A four-state model of the spin population of Mn in sextet MnS, bounded by hand

MnS has a bond of 2.06 Å, with z pointing from Mn to S. Take the Coulomb Hamiltonian Ĥ of 13 electrons (28 more are frozen) in 10 orbitals: 9σ² 10σ² 4π⁴ 1δ² 11σ¹ 5π² of Hartree–Fock (ROHF) in def2-TZVP, and the virtual combination closest to the MINAO space. A is the spin population of Mn, n↑ − n↓ on that atom for the largest S_z. Atomic orbitals are the valence MINAO functions, projected on the active orbitals and Löwdin-orthogonalized.

Keep only the ROHF determinant Φ and the normalized parts 10σ² → 12σ² of ĤΦ, 10σ → 12σ of AΦ and 10σ 4π → 5π 12σ of ĤΦ. In that order, rounding defines a finite model. With rows separated by semicolons, the energy above Φ's, in 0.01 Eh, is
H = [0, 6, −2, 4; 6, 46, 2, 4; −2, 2, 14, 0; 4, 4, 0, 71],
and A = 4.8969 + 0.01B, with
B = [0, 0, 46, 0; 0, 0, −46, 0; 46, −46, −30, 0; 0, 0, 0, −91].
Enclose ⟨B⟩ in the lowest eigenvector ψ of H, whose eigenvalue is E₀. Bounds are rounded outwards.

The bounds on s² and 2sΔ, and the second proof's energy U, are rounded up before they are used. Widths and the percentage come from the printed numbers.

Without its first row and column, H has Gershgorin discs that start at 46 − 2 − 4 = 40, 14 − 2 = 12 and 71 − 4 = 67. By interlacing, its second eigenvalue is at least β = 12. The discs of B give −122 ≤ B ≤ 62. A trial vector with mean energy U and variance σ² is within an angle of ψ whose sine s obeys s² ≤ σ²/(σ² + (β − U)²). If B has mean b and variance Δ² in it, splitting ψ along and across it gives b − 2sΔ − s²(b + 122) ≤ ⟨B⟩ ≤ b + 2sΔ + s²(62 − b).

Φ itself has U = b = 0, σ² = 6² + 2² + 4² = 56 and Δ² = 46² = 2116. So s² ≤ 56/(56 + 12²) ≈ 0.280, 2sΔ ≤ 48.7, and ⟨B⟩ lies in [−83, 67].

First-order perturbation theory gives (1, −6/46, 2/14, −4/71), and 20 times that rounds to v = (20, −3, 3, −1). Then v·v = 419, Hv = (−28, −16, −4, −3) and Bv = (138, −138, 968, 91), so U = −521/419 ≈ −1.243437, σ² = 1065/419 − U² ≈ 0.99563, b = 5987/419 ≈ 14.289 and Δ² = 983393/419 − b² ≈ 2143. So s² ≤ 0.99563/(0.99563 + 13.243²) ≈ 0.00565, 2sΔ ≤ 6.96, and ⟨B⟩ lies in [6, 22].

Correcting each entry but the first by its residual over H_ii − U gives (20, −3 + 19.7/47.2, 3 + 0.3/15.2, −1 + 4.2/72.2), and 5 times that rounds to v = (100, −13, 15, −5). Then v·v = 10419, Hv = (−128, 12, −16, −7) and Bv = (690, −690, 4748, 455), so U = −13161/10419 ≈ −1.2631730, σ² = 16833/10419 − U² ≈ 0.020000, b = 146915/10419 ≈ 14.101 and Δ² = 23702729/10419 − b² ≈ 2076. So s² ≤ 0.020000/(0.020000 + 13.263²) ≈ 0.000114, 2sΔ ≤ 0.973, and ⟨B⟩ lies in [13.1, 15.1].

A second proof needs no gap. If H + λB − L is positive, its mean in ψ gives λ⟨B⟩ ≥ L − E₀ ≥ L − U, with U = −1.26317 from the last v. Each L is just under the lowest eigenvalue of H + λB, found numerically, at the best of 12 round λ of each sign. For λ = 0.002 and L = −1.23618 that matrix is [1.23618, 6, −1.908, 4; 6, 47.23618, 1.908, 4; −1.908, 1.908, 15.17618, 0; 4, 4, 0, 72.05418]. Eliminating from the last row up, exactly but shown rounded, leaves [1.014125, 5.777945, −1.908; 5.777945, 47.014125, 1.908; −1.908, 1.908, 15.17618], then [0.774245, 6.017825; 6.017825, 46.774245], and finally 0.774245 − 6.017825²/46.774245 ≈ 1×10⁻⁵. All pivots are positive, so ⟨B⟩ ≥ (−1.23618 + 1.26317)/0.002 = 13.495.

For λ = −0.002 and L = −1.2919 that matrix is [1.2919, 6, −2.092, 4; 6, 47.2919, 2.092, 4; −2.092, 2.092, 15.3519, 0; 4, 4, 0, 72.4739]. Eliminating from the last row up, exactly but shown rounded, leaves [1.071131, 5.779231, −2.092; 5.779231, 47.071131, 2.092; −2.092, 2.092, 15.3519], then [0.786054, 6.064307; 6.064307, 46.786054], and finally 0.786054 − 6.064307²/46.786054 ≈ 1×10⁻⁵. All pivots are positive, so ⟨B⟩ ≤ (−1.2919 + 1.26317)/(−0.002) = 14.365.

The second proof's interval is 2.3 times narrower than the first proof's best. Together they put ⟨B⟩ in [13.495, 14.365], and this model's ⟨A⟩ in [5.03185, 5.04055]. Diagonalization (uncertified) gives E₀ = −1.26350, a second eigenvalue of 14.2 against β = 12, and ⟨B⟩ = 13.931, of whose size the width is 6.2%. With all ⁶A₁ states of these orbitals, ⟨A⟩ would be 5.098; the bounds cover neither the truncation nor the rounding.